An off-centre donor in a parabolic well and a parallel magnetic field

The confinement has ω_x = 0.25, and B = 1 lies along z. In effective atomic units and without spin, H = ½(p + A)² + 0.03125(x − 1)² − 1/r, with A = (0, x, 0). Enclose E, the lowest level with even parity under z → −z, in the 3D continuum.

Bounds, including intermediate ones, are rounded outwards (lower ones down, upper ones up). Gaps and percentages come from the printed numbers.

Expanded, H = H₀ − 1/r with H₀ = ½p² + 0.53125x² − 0.0625x + x p_y + 0.03125. Its normal modes have Ω⁴ − 1.0625Ω² = 0, or Ω = 0 and 1.0308, and motion along z is free. So its spectrum in the sector starts at E₀ ≈ 0.5154.

By the diamagnetic inequality, 0.475(p + A)² − 1/r ≥ −0.5/0.95. The rest of H is at least 0.0374, so E ≥ −0.4890. Giving 0.027p² to the attraction puts its level n = 1 at −0.5/0.054. Then H₀ − 0.027p² has Ω⁴ − 1.00513Ω² = 0, or Ω = 0 and 1.0026; and a classical minimum of −27/82, so it's at least 0.1720. Together, E ≥ −9.0873. From above, the trial function e^(−λr) with nℓ, m = 1s, 0 has ⟨H⟩ = 0.5λ² − λ + 0.03125 + 0.53125/λ², and λ = 1.4 gives E ≤ −0.1177.

To prove E ≥ ε, show that H − ε has no negative eigenvalue. For a share t of the kinetic energy, write H − ε = [t(p² + λ²)/2 − 1/r] + W. The bracket is diagonal in the Sturmians, which are Coulomb functions with the common exponent λ and ⟨1/r⟩ = 1. Its entries are tλn − 1, with n = radial nodes + ℓ + 1, so only the first few are negative. If W ≥ 0, then W ≥ WP(PWP)⁻¹PW for any projector P (Aronszajn), and with P on a few Sturmians that leaves a finite matrix. For one function φ, with w = ⟨s, Wφ⟩ on each Sturmian s, the determinant changes sign, so that one negative eigenvalue is lifted, if ⟨φ, Wφ⟩ + Σw²/(tλn − 1) < 0. Sturmians left out of a table have w = 0.

Take t = 0.051, λ = 12 and ε = −3.4. Then H₀ − 0.0255p² has Ω⁴ − 1.00831Ω² = 0, or Ω = 0 and 1.00415; and a classical minimum of −51/266, so it's at least 0.31034. That is at least ε + tλ²/2 = 0.272, so W ≥ 0. For the single Sturmian φ with nℓ, m = 1s, 0,
  Wφ = [11.388/r − 68.56875 + 0.53125x² − 0.0625x + x p_y]φ.
The table has each operator's element between s and φ at λ = 1. By scaling, w is their sum with the weights −68.56875/12 ≈ −5.7141, 0.53125/12³ ≈ 3.0744e-4, −0.0625/12² ≈ −4.3403e-4 and 1/12 ≈ 0.083333, plus 11.388 for s = φ.
s (nℓ, m) | overlap | x² | x | x p_y | w | tλn − 1 | w²/(tλn − 1)
1s, 0 | 1 | 1 | 0 | 0 | 5.674 | −0.388 | −82.97
2s, 0 | −√2/2 | −3√2/2 | 0 | 0 | 4.040 | 0.224 | 72.86
2p, 1 | 0 | 0 | −1 | 0 | 4.340e-4 | 0.224 | 8.4e-7
2p, −1 | 0 | 0 | 1 | 0 | −4.340e-4 | 0.224 | 8.4e-7
3s, 0 | 0 | √3 | 0 | 0 | 5.325e-4 | 0.836 | 3.4e-7
3p, 1 | 0 | 0 | 1/2 | 0 | −2.170e-4 | 0.836 | 5.6e-8
3p, −1 | 0 | 0 | −1/2 | 0 | 2.170e-4 | 0.836 | 5.6e-8
3d, 2 | 0 | 3/2 | 0 | 1/2 | 0.04213 | 0.836 | 0.0021
3d, 0 | 0 | −√6/2 | 0 | 0 | −3.765e-4 | 0.836 | 1.7e-7
3d, −2 | 0 | 3/2 | 0 | −1/2 | −0.04121 | 0.836 | 0.0020
4s, 0 | 0 | −1/2 | 0 | 0 | −1.537e-4 | 1.448 | 1.6e-8
4d, 2 | 0 | −√6/4 | 0 | 0 | −1.883e-4 | 1.448 | 2.4e-8
4d, 0 | 0 | 1/2 | 0 | 0 | 1.537e-4 | 1.448 | 1.6e-8
4d, −2 | 0 | −√6/4 | 0 | 0 | −1.883e-4 | 1.448 | 2.4e-8
The last column and ⟨φ, Wφ⟩ = 5.674 add up to −4.4 < 0. That lifts the bracket's only negative entry, so E ≥ −3.4.

Now P takes all Sturmians with n ≤ N. The upper bound is Rayleigh–Ritz's in the same shells, with its own λ, and both are checked in interval arithmetic.
N | functions | λ | t | lower | upper | gap/binding | seconds, given λ
1 | 1 | 12 | 0.051 | −3.4 | −0.11 | 4.1 | 0.02
2 | 4 | 9 | 0.05 | −1.7 | −0.14 | 1.9 | 0.02
3 | 10 | 8 | 0.045 | −1.04 | −0.248 | 0.99 | 0.02
5 | 35 | 6 | 0.048 | −0.50 | −0.280 | 0.27 | 0.03
7 | 84 | 4 | 0.054 | −0.338 | −0.2853 | 0.066 | 0.06
10 | 220 | 4 | 0.054 | −0.2902 | −0.28652 | 0.0046 | 0.2
14 | 560 | 4 | 0.054 | −0.28677 | −0.28666 | 1.4e-4 | 2
With E₀ ≈ 0.515388, the binding energy obeys 0.80204 ≤ E₀ − E ≤ 0.80216, and relative gaps use its lower end. The earlier lower bounds fall short of the best upper one by 25% (diamagnetic inequality), 1100% (shared kinetic energy) and 388% (one-function projection).

Perturbation theory from −1/2 adds 0.5625 at first order, and −1.011 (ℓ = 0), −9/1024 (ℓ = 1) and −1829/1536 (ℓ = 2) at second order. Its total, −2.15, is below the best lower bound by 232% of the binding energy.

Keeping only the lowest angular momenta, at N = 10 and the same λ, with t searched afresh:
max ℓ | its weight in ψ at N = 14 (uncertified) | lower | upper
0 | 0.9162 | none found | −0.150
1 | 0.0047 | none found | −0.152
2 | 0.0713 | none found | −0.269
3 | 8.6e-4 | −0.54 | −0.269
4 | 0.0061 | −0.320 | −0.2840

The best Ritz function's moments (uncertified), with the first trial's in brackets, are ⟨1/r⟩ ≈ 1.21 (1.40), ⟨x²⟩ ≈ 0.513 (0.510), ⟨y²⟩ ≈ 0.542 (0.510), ⟨z²⟩ ≈ 0.739 (0.510), ⟨x⟩ ≈ 0.0924 (0) and ⟨L_z⟩ ≈ 0.00932 (0).

Varying the offset, which leaves E₀ the same:
offset | binding at least | at most
0.1 | 0.83012 | 0.83068
0.6 | 0.82018 | 0.82076
1 | 0.80204 | 0.80216
1.3 | 0.78246 | 0.78320